Two-mode Rabi model with a Stark term and a Kerr term: second level of a sector

A doublet (σz = ±1, σ₊ = σ₋† = |↑⟩⟨↓|) couples to untruncated oscillators a and b. In units of a's quantum,
H = a†a + 1.25b†b + 2.5σz − 0.25σz a†a + 0.05a†²a² + 0.4(ab + a†b†)(σ₊ + σ₋).
Enclose the second-lowest eigenvalue E among the states that H connects to |0,0,↓⟩ (no quanta in a, none in b).

Bounds are rounded outwards (lower ones down, upper ones up). Gaps and percentage errors come from the printed numbers.

abσ₊ annihilates |0,0,↓⟩, and a†b†σ₊ and a†b†σ₋ alternately generate |0,0,↓⟩, |1,1,↑⟩, |2,2,↓⟩, |3,3,↑⟩, |4,4,↓⟩, …. In this chain d(n) = ⟨n|H|n⟩ and β(n) = ⟨n−1|H|n⟩², counting sites from 0.
|2j,2j,↓⟩: d(2j) = 2j + 1.25(2j) − 2.5 + 0.25(2j) + 0.05(2j)(2j−1) = 0.2j² + 4.9j − 2.5, β(2j) = 0.16(2j)².
|2j+1,2j+1,↑⟩: d(2j+1) = (2j+1) + 1.25(2j+1) + 2.5 − 0.25(2j+1) + 0.05(2j+1)(2j) = 0.2j² + 4.1j + 4.5, β(2j+1) = 0.16(2j+1)².
Thus d = −2.5, 4.5, 2.6, 8.8, 8.1, 13.5, 14, 18.6, … and β = 0, 0.16, 0.64, 1.44, 2.56, 4, 5.76, 7.84, ….

For any weight q > 0, a link can lower the energy by at most qψ(n)² + (β/q)ψ(n−1)², by a completed square. So H ≥ diag R, with R(n) = d(n) − q(n) − β(n+1)/q(n+1) and q(0) = 0. For the tail, q(2j) = 1.25(2j) and q(2j+1) = 1.25(2j+1) give
R(2j) = 0.2j² + 4.9j − 2.5 − 1.25(2j) − 0.128(2j+1) = 0.2j² + 2.144j − 2.628,
R(2j+1) = 0.2j² + 4.1j + 4.5 − 1.25(2j+1) − 0.128(2j+2) = 0.2j² + 1.344j + 2.994.
Beyond site 5, R(n) ≥ R(6) = 5.604 ≥ x = 2.105, so there the pivots of H − x, eliminated inwards by p(n) = d(n) − x − β(n+1)/p(n+1), are at least q(n). From q(6) = 7.5, rounding down:
p(5): 11.395 − 5.76/7.5 → 10.627
p(4): 5.995 − 4/10.627 → 5.618
p(3): 6.695 − 2.56/5.618 → 6.239
p(2): 0.495 − 1.44/6.239 → 0.264
p(1): 2.395 − 0.64/0.264 → −0.03
p(0): −4.605 + 0.16/0.03 → 0.728
With one negative pivot, Sylvester's law of inertia allows at most one level below x, so E ≥ 2.105.

Cutting the chain after site 5 can only raise each level (Ritz). At x = 2.107, rounding up:
p(5): 11.393 → 11.393
p(4): 5.993 − 4/11.393 → 5.642
p(3): 6.693 − 2.56/5.642 → 6.24
p(2): 0.493 − 1.44/6.24 → 0.263
p(1): 2.393 − 0.64/0.263 → −0.04
p(0): −4.607 + 0.16/0.04 → −0.607
Two are negative, so E < 2.107.

Likewise, with more digits and enough sites to converge, for levels 1 to 3:
level | uncoupled | lower | upper
1 | −2.5 | −2.5233 | −2.5232
2 | 2.6 | 2.1057 | 2.1058
3 | 4.5 | 4.7657 | 4.7658
Levels 2 and 3 stay at least 2.65 apart.

Levels 1 to 3 have the mean spacing D ≈ 3.64. Each row is a separate certificate, whose pivots keep more digits than the worked ones.
last site kept | lower (pivots) | upper (chain cut there) | gap/D | time
1 | −0.29 (tail) | 4.53 | 1.3 | 4 ms
2 | 1.96 | 2.32 | 0.099 | 4 ms
3 | 2.103 | 2.120 | 0.0047 | 3 ms
5 | 2.105700 | 2.105767 | 1.8e-5 | 4 ms
6 | 2.1057227 | 2.1057263 | 9.9e-7 | 4 ms
8 | 2.1057243679 | 2.1057243726 | 1.3e-9 | 4 ms
(tail): set by the least R further out.

The uncertified eigenvector's largest weights are 87.0% on |2,2,↓⟩, 9.4% on |1,1,↑⟩ and 3.2% on |3,3,↑⟩, with ⟨a†a⟩ ≈ 1.94, ⟨b†b⟩ ≈ 1.94 and ⟨σz⟩ ≈ −0.747. Second-order perturbation theory about site 2 gives 2.6 − 0.64/1.9 − 1.44/6.2 ≈ 2.031, which is too low by 2.1% of D.